Exactly solvable pieces for the spin-2 Heisenberg model on the J₁–J₂ square lattice, J = (1, 1)

Spins 2 sit on the infinite J₁–J₂ square lattice. Its 2D cell has one site (A), and A(1,0) is A shifted by (1,0) cells. Each cell's four bonds form two symmetry classes:
class 1, J₁ = 1: A–A(1,0), A–A(0,1) (first neighbours, making a connected net)
class 2, J₂ = 1: A–A(1,1), A–A(1,−1) (second neighbours, making separate nets)
H = Σ J Sᵢ·Sⱼ counts each bond once, with ħ = 1. Bound the ground-state energy per site, e.

Decimal bounds are rounded outwards (lower ones down, upper ones up). Gaps and percentages come from the printed numbers.

Let cₖ be the mean of ⟨S·S⟩ over class k. The classes have 2 and 2 bonds per site, so e = 2c₁ + 2c₂. An operator inequality on a small piece, averaged over its symmetry copies, constrains c₁ and c₂ in any state. Minimizing e under such constraints gives a lower bound. A piece's sites are numbered as listed, and a sum of spins shares its letter with its quantum number.

Single bonds allow −6 ≤ c₁, c₂ ≤ 4, so e ≥ −24, with the optimum c = (−6, −6).

Stars.
(a) On the eight-arm star {A, A(1,0), A(−1,0), A(0,1), A(0,−1), A(1,1), A(1,−1), A(−1,1), A(−1,−1)}, K = S₂+…+S₉ and T = S₁+K give S₁·K = (1/2)T(T+1) − (1/2)K(K+1) − 3, with minimum −34 at (K, T) = (16, 14) (next −32 at (15, 13), then −30 at (14, 12)). Its bonds 1–2, 1–3, 1–4, 1–5 (class 1) and 1–6, 1–7, 1–8, 1–9 (class 2) give 4c₁ + 4c₂ ≥ −34, which the last optimum's −48 violates.
By (a), e = (1/2)(4c₁ + 4c₂) ≥ −17, now at c = (−4, −9/2).

Simplices.
(b) On the tetrahedron {A, A(1,0), A(0,−1), A(1,−1)}, T = S₁+S₂+S₃+S₄ gives S₁·S₂ + S₁·S₃ + S₁·S₄ + S₂·S₃ + S₂·S₄ + S₃·S₄ = (1/2)T(T+1) − 12, with minimum −12 at T = 0 (next −11 at 1, then −9 at 2). Its bonds 1–2, 1–3, 2–4, 3–4 (class 1) and 1–4, 2–3 (class 2) give 4c₁ + 2c₂ ≥ −12, which the last optimum's −25 violates.
The new optimum also rests on a piece of an earlier kind.
(c) On the four-arm star {A, A(1,1), A(1,−1), A(−1,1), A(−1,−1)}, K = S₂+S₃+S₄+S₅ and T = S₁+K give S₁·K = (1/2)T(T+1) − (1/2)K(K+1) − 3, with minimum −18 at (K, T) = (8, 6) (next −16 at (7, 5), then −14 at (6, 4)). Its four bonds of class 2 give 4c₂ ≥ −18, which the last optimum's −18 just meets.
By (c) and (b), e = (1/4)(4c₂) + (1/2)(4c₁ + 2c₂) ≥ −9/2 − 6 = −21/2, now at c = (−3/4, −9/2).

Complete multipartite pieces.
(d) On the complete bipartite graph of 2 + 4 sites {A, A(1,0), A(0,1), A(0,−1), A(1,1), A(1,−1)}, K = S₁+S₂, L = S₃+S₄+S₅+S₆ and T = K+L give K·L = (1/2)T(T+1) − (1/2)L(L+1) − (1/2)K(K+1), with minimum −36 at (K, L, T) = (4, 8, 4) (next −32 at (4, 7, 3)). Its bonds 1–3, 1–4, 2–5, 2–6 (class 1) and 1–5, 1–6, 2–3, 2–4 (class 2) give 4c₁ + 4c₂ ≥ −36, which the last optimum's −21 satisfies.
They gain nothing, as c = (−3/4, −9/2) still satisfies all 4 inequalities kept for these pieces. The others aren't listed here.

Pieces with weighted inner bonds.
(e) On the 5-site piece {A, A(−1,−1), A(1,0), A(0,1), A(1,1)}, K = S₃+S₄+S₅, L = S₂+K and T = S₁+L give 3S₁·L + 2(S₃·S₄ + S₃·S₅ + S₄·S₅) = (3/2)T(T+1) − (3/2)L(L+1) + K(K+1) − 27, with minimum −42 at (K, L, T) = (2, 4, 2) and (3, 5, 3) (next −40 at (1, 3, 1) and (4, 6, 4)). Its bonds 1–3, 1–4, 3–5, 4–5 (class 1) and 1–2, 1–5, 3–4 (class 2), counted with their weights, give 10c₁ + 8c₂ ≥ −42, which the last optimum's −87/2 violates.
By (c) and (e), e = (1/10)(4c₂) + (1/5)(10c₁ + 8c₂) ≥ −9/5 − 42/5 = −51/5, now at c = (−3/5, −9/2).

Trial states give upper bounds.
Put A up, reversing with each step along the second axis. Then 1 of 2 and 2 of 2 bonds are antiparallel, so c = (0, −4) and e ≤ −8.
On each antiparallel bond, with i up and j down, now apply exp(−2iθ SˣᵢSʸⱼ), and write s = sin θ, u = cos θ. These gates commute, and a partner of spin S shortens a site's mean spin by u^(2S). Summing 2S over a site's partners gives m = 24. With g = uᵐ⁻¹, a gated bond's ⟨S·S⟩ is multiplied by gᵢgⱼ + s(gᵢ + gⱼ), and any other's by u^(2S) for each partner that its ends don't share:
  c₁ = 2u¹⁶ − 2u⁴⁶ − 4su²³
  c₂ = −4u⁴⁶ − 8su²³
At s = 0.05, c ≈ (−0.122084, −4.164865) and e ≤ −8.5738.

Each row keeps the pieces above it, except in the last column. Gaps run from the exact fractions above to the −8.5738 of the gated state, relative to its magnitude.
pieces added | inequalities kept for these pieces (the strongest for each left side) | e ≥ | gap | e ≥ from these and single bonds
single bonds | 4 | −24.0000 | 180% | −24.0000
stars | 7 | −17.0000 | 98% | −17.0000
simplices | 1 | −10.5000 | 22% | −12.0000
complete multipartite pieces | 4 | −10.5000 | 22% | −18.0000
pieces with weighted inner bonds | 123 | −10.2000 | 19% | −10.2500
The last column also rests on:
  4c₁ + 8c₂ ≥ −39, from weights 1 (1–2, 1–3, 1–4, 1–5, 1–6, 1–7, 1–8, 1–9, 6–8, 6–9, 7–8, 7–9) on the 9-site piece {A, A(1,1), A(1,−1), A(−1,1), A(−1,−1), A(1,0), A(−1,0), A(0,1), A(0,−1)}
  for simplices, e = c₂ + (1/2)(4c₁ + 2c₂) ≥ −6 − 6 = −12
  for complete multipartite pieces, e = (1/2)(4c₁ + 4c₂) ≥ −18
  for pieces with weighted inner bonds, e = (1/6)(10c₁ + 8c₂) + (1/12)(4c₁ + 8c₂) ≥ −7 − 13/4 = −41/4
Of the inequalities kept in all rows together, 129 aren't printed above, as no bound in the table needs them.

So −10.2000 ≤ e ≤ −8.5738. The gated state leaves slack 1.3405 in (c) and 7.4602 in (e). Multiplied by 1/10 and 1/5, that is 8% and 92% of the gap of 1.6262. With e ≤ −8.5738, single bonds and the lettered inequalities force −1.714 ≤ c₁ ≤ 0.214; −4.500 ≤ c₂ ≤ −2.573.

Varying J₂ alone also uses:
  8c₁ + 2c₂ ≥ −28, from weights 2 (1–2, 1–3, 1–4, 1–5) and 1 (2–3, 4–5) on the bow tie {A, A(1,0), A(0,−1), A(−1,0), A(0,1)}
  86c₁ + 44c₂ ≥ −252, from weights 14 (1–2, 3–4, 5–6) and 11 (1–3, 1–4, 1–5, 1–6, 2–3, 2–4, 2–5, 2–6) on the 6-site piece {A, A(1,0), A(0,1), A(1,1), A(0,−1), A(1,−1)}
The bound is then a broken line:
J₂ | optimal c | e ≥
0 to 1/4 | (−9/2, 4) | −9 + 8J₂
1/4 to 22/43 | (−182/45, 98/45) | −364/45 + (196/45)J₂
22/43 to 4/5 | (−21/31, −273/62) | −42/31 − (273/31)J₂
4/5 to 2 | (−3/5, −9/2) | −6/5 − 9J₂